Anticommuting sets for six Majorana fermions with nine couplings

The γᵢ are Hermitian, with γᵢγⱼ + γⱼγᵢ = 2δᵢⱼ, and act on 8 states, of both fermion parities. A string is a Hermitian product such as iγ₁γ₂, and squares to 1. Enclose the lowest eigenvalue E₀ of
  (a) H = 3iγ₁γ₅ − 3iγ₃γ₅ − 2iγ₅γ₆ − γ₁γ₂γ₃γ₄ − γ₁γ₂γ₃γ₆ + 3γ₁γ₂γ₄γ₅ + 3γ₁γ₃γ₄γ₅ − 3γ₂γ₃γ₄γ₆ − 3γ₂γ₄γ₅γ₆
  (b) H = 4iγ₁γ₅ − 3iγ₃γ₅ − 4iγ₅γ₆ − 3γ₁γ₂γ₃γ₄ + 3γ₁γ₂γ₃γ₆ − 2γ₁γ₂γ₄γ₅ + γ₁γ₃γ₄γ₅ − 3γ₂γ₃γ₄γ₆ + 2γ₂γ₄γ₅γ₆

Bounds are rounded outwards (lower ones down, upper ones up). Percentages come from the rounded numbers as printed.

(a) Giving each term its own lowest eigenvalue, E₀ ≥ −22. These terms anticommute:
  iγ₁γ₅ with iγ₃γ₅, iγ₅γ₆, γ₁γ₂γ₃γ₄, γ₁γ₂γ₃γ₆, γ₂γ₄γ₅γ₆
  iγ₃γ₅ with iγ₅γ₆, γ₁γ₂γ₃γ₄, γ₁γ₂γ₃γ₆, γ₁γ₂γ₄γ₅, γ₂γ₃γ₄γ₆, γ₂γ₄γ₅γ₆
  iγ₅γ₆ with γ₁γ₂γ₃γ₆, γ₁γ₂γ₄γ₅, γ₁γ₃γ₄γ₅, γ₂γ₃γ₄γ₆
  γ₁γ₂γ₃γ₄ with γ₁γ₂γ₃γ₆, γ₁γ₂γ₄γ₅, γ₁γ₃γ₄γ₅, γ₂γ₃γ₄γ₆
  γ₁γ₂γ₃γ₆ with γ₂γ₃γ₄γ₆
  γ₁γ₂γ₄γ₅ with γ₁γ₃γ₄γ₅, γ₂γ₄γ₅γ₆
  γ₂γ₃γ₄γ₆ with γ₂γ₄γ₅γ₆
A sum Σ aP of mutually anticommuting strings squares to Σ a², so it is at least −√(Σ a²). Splitting the terms into such groups,
  −γ₁γ₂γ₃γ₄ + 3iγ₁γ₅ − γ₁γ₂γ₃γ₆ ≥ −√(1 + 9 + 1) = −√11
  −3iγ₃γ₅ − 3γ₂γ₃γ₄γ₆ − 3γ₂γ₄γ₅γ₆ ≥ −√(9 + 9 + 9) = −3√3
  3γ₁γ₂γ₄γ₅ + 3γ₁γ₃γ₄γ₅ − 2iγ₅γ₆ ≥ −√(9 + 9 + 4) = −√22
and E₀ ≥ −3√3 − √11 − √22 ≥ −13.2032.

Putting a = ⟨P⟩ gives Σ⟨P⟩² ≤ 1 on any such set. These inequalities can be added with weights, even where the sets overlap. The weighted sets
  3 × {γ₁γ₂γ₃γ₄, γ₁γ₂γ₄γ₅, γ₁γ₃γ₄γ₅}
  3 × {iγ₁γ₅, iγ₃γ₅, iγ₅γ₆, γ₁γ₂γ₃γ₆}
  3 × {iγ₅γ₆, γ₁γ₂γ₄γ₅, γ₁γ₃γ₄γ₅}
  2 × {iγ₁γ₅, iγ₃γ₅, γ₂γ₄γ₅γ₆}
  5 × {iγ₃γ₅, γ₂γ₃γ₄γ₆, γ₂γ₄γ₅γ₆}
add up to 5⟨iγ₁γ₅⟩² + 10⟨iγ₃γ₅⟩² + 6⟨iγ₅γ₆⟩² + 3⟨γ₁γ₂γ₃γ₄⟩² + 3⟨γ₁γ₂γ₃γ₆⟩² + 6⟨γ₁γ₂γ₄γ₅⟩² + 6⟨γ₁γ₃γ₄γ₅⟩² + 5⟨γ₂γ₃γ₄γ₆⟩² + 7⟨γ₂γ₄γ₅γ₆⟩² ≤ 16. By Cauchy–Schwarz, with each squared coupling divided by its coefficient in that sum,
  ⟨H⟩² ≤ 16·(9/5 + 9/10 + 4/6 + 1/3 + 1/3 + 9/6 + 9/6 + 9/5 + 9/7) = 3400/21,
so E₀ ≥ −12.7242.

For an upper bound, start from the state with iγ₃γ₄ = iγ₁γ₅ = −1, iγ₂γ₆ = 1. With c = cos θ and s = sin θ, U = exp(iθG/2) has U†PU = cP + i·sPG if P anticommutes with G. Apply U in turn for
  G = iγ₂γ₃, c₁ = 21/29, s₁ = −20/29
  G = iγ₁γ₆, c₂ = 15/17, s₂ = 8/17
  G = iγ₁γ₃, c₃ = 12/13, s₃ = −5/13
Only products of the fixed strings have nonzero means in the starting state, so ⟨iγ₁γ₅⟩ = −c₂c₃ = −180/221, ⟨iγ₃γ₅⟩ = −c₂s₃ = 75/221, ⟨iγ₅γ₆⟩ = ⟨γ₁γ₂γ₃γ₄⟩ = s₂ = 8/17, ⟨γ₁γ₂γ₃γ₆⟩ = 0, ⟨γ₁γ₂γ₄γ₅⟩ = s₁c₂c₃ = −3600/6409, ⟨γ₁γ₃γ₄γ₅⟩ = −c₁c₂ = −315/493, ⟨γ₂γ₃γ₄γ₆⟩ = c₂c₃ = 180/221, ⟨γ₂γ₄γ₅γ₆⟩ = −s₁s₂ = 160/493. This gives ⟨H⟩ = 3·(−180/221) − 3·(75/221) − 2·(8/17) − 8/17 + 3·(−3600/6409) + 3·(−315/493) − 3·(180/221) − 3·(160/493) ≤ −11.8923.

Hence −12.7242 ≤ E₀ ≤ −11.8923, a gap of 7.0% of the trial energy's depth below the spectrum's mean (at 0). Numerically (uncertified) E₀ ≈ −12.0837, so the lower bound has 77% of the slack. In the numerical ground state the sets have Σ⟨P⟩² ≈ 0.96, 1.00, 0.96, 0.97, 0.97. Equality in the bound would need, among other things, ⟨γ₁γ₂γ₃γ₆⟩ ≈ 0.42, ⟨γ₂γ₄γ₅γ₆⟩ ≈ 0.54 and ⟨iγ₃γ₅⟩ ≈ 0.38, where that state has −0.13, 0.43 and 0.31.

(b) Term by term, E₀ ≥ −25. Grouping the terms,
  −3γ₁γ₂γ₃γ₄ − 2γ₁γ₂γ₄γ₅ + γ₁γ₃γ₄γ₅ ≥ −√(9 + 4 + 1) = −√14
  4iγ₁γ₅ − 3iγ₃γ₅ + 3γ₁γ₂γ₃γ₆ − 4iγ₅γ₆ ≥ −√(16 + 9 + 9 + 16) = −5√2
  −3γ₂γ₃γ₄γ₆ + 2γ₂γ₄γ₅γ₆ ≥ −√(9 + 4) = −√13
and E₀ ≥ −5√2 − √13 − √14 ≥ −14.4183.

The weighted sets
  3 × {γ₁γ₂γ₃γ₄, γ₁γ₂γ₄γ₅, γ₁γ₃γ₄γ₅}
  3 × {iγ₃γ₅, γ₁γ₂γ₃γ₄, γ₁γ₂γ₃γ₆, γ₂γ₃γ₄γ₆}
  8 × {iγ₁γ₅, iγ₃γ₅, iγ₅γ₆, γ₁γ₂γ₃γ₆}
  1 × {iγ₃γ₅, γ₁γ₂γ₄γ₅, γ₂γ₄γ₅γ₆}
  3 × {iγ₃γ₅, γ₂γ₃γ₄γ₆, γ₂γ₄γ₅γ₆}
add up to 8⟨iγ₁γ₅⟩² + 15⟨iγ₃γ₅⟩² + 8⟨iγ₅γ₆⟩² + 6⟨γ₁γ₂γ₃γ₄⟩² + 11⟨γ₁γ₂γ₃γ₆⟩² + 4⟨γ₁γ₂γ₄γ₅⟩² + 3⟨γ₁γ₃γ₄γ₅⟩² + 6⟨γ₂γ₃γ₄γ₆⟩² + 4⟨γ₂γ₄γ₅γ₆⟩² ≤ 18. By Cauchy–Schwarz,
  ⟨H⟩² ≤ 18·(16/8 + 9/15 + 16/8 + 9/6 + 9/11 + 4/4 + 1/3 + 9/6 + 4/4) = 10644/55,
so E₀ ≥ −13.9115.

For an upper bound, start from the state with iγ₂γ₄ = iγ₃γ₆ = 1, iγ₁γ₅ = −1. Apply U in turn for
  G = iγ₁γ₆, c₁ = 21/29, s₁ = 20/29
  G = iγ₁γ₄, c₂ = 24/25, s₂ = 7/25
  G = γ₂γ₄γ₅γ₆, c₃ = 24/25, s₃ = 7/25
Then ⟨iγ₁γ₅⟩ = −c₁c₂c₃ = −12096/18125, ⟨iγ₃γ₅⟩ = c₁c₂s₃ = 3528/18125, ⟨iγ₅γ₆⟩ = ⟨γ₁γ₂γ₃γ₄⟩ = s₁ = 20/29, ⟨γ₁γ₂γ₃γ₆⟩ = −c₁s₂ = −147/725, ⟨γ₁γ₂γ₄γ₅⟩ = c₁c₃ = 504/725, ⟨γ₁γ₃γ₄γ₅⟩ = 0, ⟨γ₂γ₃γ₄γ₆⟩ = c₁c₂c₃ = 12096/18125, ⟨γ₂γ₄γ₅γ₆⟩ = −s₁c₂ = −96/145. This gives ⟨H⟩ = 4·(−12096/18125) − 3·(3528/18125) − 4·(20/29) − 3·(20/29) + 3·(−147/725) − 2·(504/725) − 3·(12096/18125) + 2·(−96/145) ≤ −13.4058.

Hence −13.9115 ≤ E₀ ≤ −13.4058, a gap of 3.8% of the trial energy's depth below the spectrum's mean (at 0). Numerically E₀ ≈ −13.4294, so the lower bound has 95% of the slack. In the ground state the sets have Σ⟨P⟩² ≈ 0.95, 1.00, 1.00, 0.93, 0.89. Equality in the bound would need, among other things, ⟨γ₁γ₂γ₃γ₆⟩ ≈ −0.35, ⟨γ₁γ₃γ₄γ₅⟩ ≈ −0.43 and ⟨iγ₃γ₅⟩ ≈ 0.26, where that state has −0.22, −0.05 and 0.23.